Ising model on the rectangular lattice, with J₁, J₂, J₅, J₆ and J₇

The infinite rectangular lattice consists of the integer points (x, y), with metric R² = x² + 2y². Each site has a spin σ = ±1, and H = Σ J σᵢσⱼ, counting each pair once, with couplings labelled by symmetry class.

class | R² | example | pairs per site
1 | 1 | (0,0) to (1,0) | 1
2 | 2 | (0,0) to (0,1) | 1
5 | 6 | (0,0) to (2,1) | 2
6 | 8 | (0,0) to (0,2) | 1
7 | 9 | (0,0) to (1,2) | 2

Bound the ground-state energy per site, E₀, for (J₁, J₂, J₅, J₆, J₇) = (−3, −2, 1, −1, 1), (−3, −1, 1, 1, 1), (3, 1, −1, 1, −1), (−5, −1, 1, 1, −1), (8, 8, −4, −5, 2) and (−8, 1, −1, 1, −1).

With spatial averages C = ⟨σᵢσⱼ⟩, the energy per site is E = J₁C₁ + J₂C₂ + 2J₅C₅ + J₆C₆ + 2J₇C₇. An inequality that holds in every state of a small cluster can be averaged over all the cluster's symmetry images. That makes it a linear constraint on these moments in any configuration, periodic or not. Below, a, b, c, … are the values on a cluster's sites, in order, and brackets give the classes of their pairs. Each step adds a constraint that the last optimum violates, and minimizes E again. The steps were picked from a wider search, with the final certificate known.

For (−3, −2, 1, −1, 1), E = −3C₁ − 2C₂ + 2C₅ − C₆ + 2C₇. Term by term, E ≥ −10 at the moments (C₁, C₂, C₅, C₆, C₇) = (1, 1, −1, 1, −1).
On the right triangle a (0,0), b (1,0), c (0,2) [ab in class 1; ac in 6; bc in 7], ⟨(b+c−a)²⟩ = 3 − 2C₁ − 2C₆ + 2C₇ ≥ 1, as the sum is odd, so L₁ = 1 − C₁ − C₆ + C₇ ≥ 0. It was −2 at the last optimum; now linear programming gives E ≥ −8 at (1, 1, −1, −1, −1).
On the straight row a (0,0), b (0,1), c (0,2) [ab, bc in 2; ac in 6], (a−b+c)² ≥ 1 gives L₂ = 1 − 2C₂ + C₆ ≥ 0. It was −2; now E ≥ −6 at (1, 1, −1, 1, 1).
On the parallelogram a (1,1), b (0,1), c (0,0), d (−1,0) [ab, cd in 1; bc in 2; da in 5], one of a = b, b = c, c = d, d ≠ a must fail. Their failure rates obey 2(1 − C₁)/2 + (1 − C₂)/2 + (1 + C₅)/2 ≥ 1, or L₃ = 2 − 2C₁ − C₂ + C₅ ≥ 0. It was −2; now E ≥ −16/3 at (1/3, 1/3, −1, −1/3, −1).
On (0,0), (2,1), (0,2) [ab, bc in 5; ac in 6], (a+b+c)² ≥ 1 gives L₄ = 1 + 2C₅ + C₆ ≥ 0. It was −4/3; now E ≥ −5 at (0, 1, −1, 1, 0).
The certificate is E + 5 = 2L₁ + (3/4)L₂ + (1/2)L₃ + (1/4)L₄ + (1 + C₅), in which no term is negative. From above, a search of periodic cells suggests σ = −1 only where x ≡ 0, 1 mod 4 (4-site cell). Per cell 2 of 4, 0 of 4, 8 of 8, 0 of 4 and 4 of 8 pairs are antiparallel, which matches the optimum, so E₀ = −5.
Relative to the ordering energy (a uniformly random configuration’s energy minus this one’s), 5, the gap went 100%, 60%, 20%, 6.7%, 0, and dropping one constraint reopens it to 40% (L₁), 6.7% (L₂), 20% (L₃) or 6.7% (L₄). For general couplings the multipliers are 2J₇ on L₁, (J₁ − 2J₂ + 2J₇)/4 on L₂, (−J₁ − 2J₇)/2 on L₃, (2J₂ + 4J₆ + 6J₇ − J₁)/4 on L₄ and J₁ − J₂ + 2J₅ − 2J₆ − 2J₇ on (1 + C₅). Varying J₇ alone, the proof holds for 5/6 ≤ J₇ ≤ 3/2. Above 3/2 the structure is beaten by σ = −1 only where y ≡ 0, 1 mod 4 (4-site cell), with moments (1, 0, 0, −1, −1).

For (−3, −1, 1, 1, 1), E = −3C₁ − C₂ + 2C₅ + C₆ + 2C₇. With L₁ to L₄, E ≥ −6 at (1, 0, 0, −1, −1).
The certificate is E + 6 = (1/2)L₁ + (1/2)L₂ + L₄ + (5/2)(1 − C₁) + (3/2)(1 + C₇). Take σ = −1 only where y ≡ 0, 1 mod 4 (4-site cell). Per cell 0 of 4, 2 of 4, 4 of 8, 4 of 4 and 8 of 8 pairs are antiparallel, which matches the optimum, so E₀ = −6.
Relative to the ordering energy, 6, dropping one constraint reopens the gap to 17% (L₄). Dropping just L₁ or L₂ costs nothing. The simpler choice of σ = −1 only where y ≡ 0 mod 2 (2-site cell) has moments (1, −1, −1, 1, 1), so the certificate's nonzero terms are L₂ = 4 and 1 + C₇ = 2, and it lies (1/2)·4 + (3/2)·2 = 5 above the lower bound.

For (3, 1, −1, 1, −1), E = 3C₁ + C₂ − 2C₅ + C₆ − 2C₇. With L₁ to L₄, E ≥ −9 at (−1, −1, 1, −1, 1).
On the sites of L₄, (a−b+c)² ≥ 1 gives L₅ = 1 − 2C₅ + C₆ ≥ 0. It was −2; now E ≥ −7 at (−1, −1, 1, 1, 1).
On the sites of L₁, (a+b−c)² ≥ 1 gives L₆ = 1 + C₁ − C₆ − C₇ ≥ 0. It was −2, but (−1, −1, 0, −1, 1) still reaches −7.
On the sites of L₂, (a+b+c)² ≥ 1 gives L₇ = 1 + 2C₂ + C₆ ≥ 0. It was −2; now E ≥ −6 at (−1, 0, 0, −1, 1).
The certificate is E + 6 = L₅ + (1/2)L₆ + (1/2)L₇ + (5/2)(1 + C₁) + (3/2)(1 − C₇). Take σ = −1 only where 2x + y ≡ 0, 1 mod 4 (4-site cell). Per cell 4 of 4, 2 of 4, 4 of 8, 4 of 4 and 0 of 8 pairs are antiparallel, which matches the optimum, so E₀ = −6.
Relative to the ordering energy, 6, the gap went 50%, 17%, 17%, 0, and dropping one constraint reopens it to 33% (L₅), 17% (L₆) or 17% (L₇). As C₅ = −(1/2)L₅ − (1/2)L₆ + (1/2)(1 + C₁) + (1/2)(1 − C₇), any configuration within ε of E₀ has −ε ≤ C₅ ≤ (1/3)ε.

For (−5, −1, 1, 1, −1), E = −5C₁ − C₂ + 2C₅ + C₆ − 2C₇. With L₁ to L₇, E ≥ −8 at (1, 0, 0, −1, 1).
On the sites of L₁, (a−b+c)² ≥ 1 gives L₈ = 1 − C₁ + C₆ − C₇ ≥ 0. It was −2; now E ≥ −7 at (1, −1, −1, 1, 1).
The certificate is E + 7 = L₃ + (1/2)L₄ + (1/2)L₈ + (5/2)(1 − C₁) + (3/2)(1 − C₇). Take σ = −1 only where y ≡ 0 mod 2 (2-site cell). Per cell 0 of 2, 2 of 2, 4 of 4, 0 of 2 and 0 of 4 pairs are antiparallel, which matches the optimum, so E₀ = −7.
Relative to the ordering energy, 7, the gap went 14%, 0, and dropping one constraint reopens it to 29% (L₃) or 14% (L₈). Dropping just L₄ costs nothing. For general couplings the multipliers are −J₂ on L₃, (J₂ + 2J₅)/2 on L₄, (2J₆ − J₂ − 2J₅)/2 on L₈, (5J₂ + 2J₅ − 2J₁ − 2J₆)/2 on (1 − C₁) and (J₂ + 2J₅ − 2J₆ − 4J₇)/2 on (1 − C₇). Varying J₂ alone, the proof holds for −2 ≤ J₂ ≤ 0. Below −2 the structure is beaten by σ = +1 everywhere, with moments (1, 1, 1, 1, 1).

For (8, 8, −4, −5, 2), E = 8C₁ + 8C₂ − 8C₅ − 5C₆ + 4C₇. With L₁ to L₈, E ≥ −33 at (−1, −1, 1, 1, −1).
On the parallelogram a (1,1), b (−1,0), c (0,0), d (0,1) [bc, da in 1; cd in 2; ab in 5], one of a = b, b ≠ c, c ≠ d, d ≠ a must fail. Their failure rates obey (1 − C₅)/2 + 2(1 + C₁)/2 + (1 + C₂)/2 ≥ 1, or L₉ = 2 + 2C₁ + C₂ − C₅ ≥ 0. It was −2; now E ≥ −21 at (0, −1, 1, 1, 0).
The certificate is E + 21 = 4L₁ + 6L₉ + 2(1 + C₂) + 2(1 − C₅) + (1 − C₆). Take σ = −1 only where x + 2y ≡ 0, 1 mod 4 (4-site cell). Per cell 2 of 4, 4 of 4, 0 of 8, 0 of 4 and 4 of 8 pairs are antiparallel, which matches the optimum, so E₀ = −21.
Relative to the ordering energy, 21, the gap went 57%, 0, and dropping one constraint reopens it to 19% (L₁) or 57% (L₉). The simpler choice of σ = −1 only where x + y ≡ 0 mod 2 (2-site cell) has moments (−1, −1, −1, 1, −1), so the certificate's nonzero term is 1 − C₅ = 2, and it lies 2·2 = 4 above the lower bound.

For (−8, 1, −1, 1, −1), E = −8C₁ + C₂ − 2C₅ + C₆ − 2C₇. With L₁ to L₉, E ≥ −12 at (1, −1, 1, 1, 1).
On the parallelogram a (0,0), b (−1,0), c (1,1), d (0,1) [ab, cd in 1; da in 2; bc in 5], one of a = b, b = c, c = d, d ≠ a must fail. Their failure rates obey 2(1 − C₁)/2 + (1 − C₅)/2 + (1 + C₂)/2 ≥ 1, or L₁₀ = 2 − 2C₁ + C₂ − C₅ ≥ 0. It was −2; now E ≥ −10 at (1, 1, 1, 1, 1).
The certificate is E + 10 = (1/2)L₅ + (1/2)L₈ + L₁₀ + (11/2)(1 − C₁) + (3/2)(1 − C₇). Take σ = +1 everywhere. Per cell 0 of 1, 0 of 1, 0 of 2, 0 of 1 and 0 of 2 pairs are antiparallel, which matches the optimum, so E₀ = −10.
Relative to the ordering energy, 10, the gap went 20%, 0, and dropping one constraint reopens it to 10% (L₈) or 20% (L₁₀). Dropping just L₅ costs nothing. As C₆ = 1 + L₈ − (1 − C₁) − (1 − C₇), and C₆ ≤ 1 always, any configuration within ε of E₀ has 1 − (2/3)ε ≤ C₆ ≤ 1.

The searches whose results were kept took 0.4 s.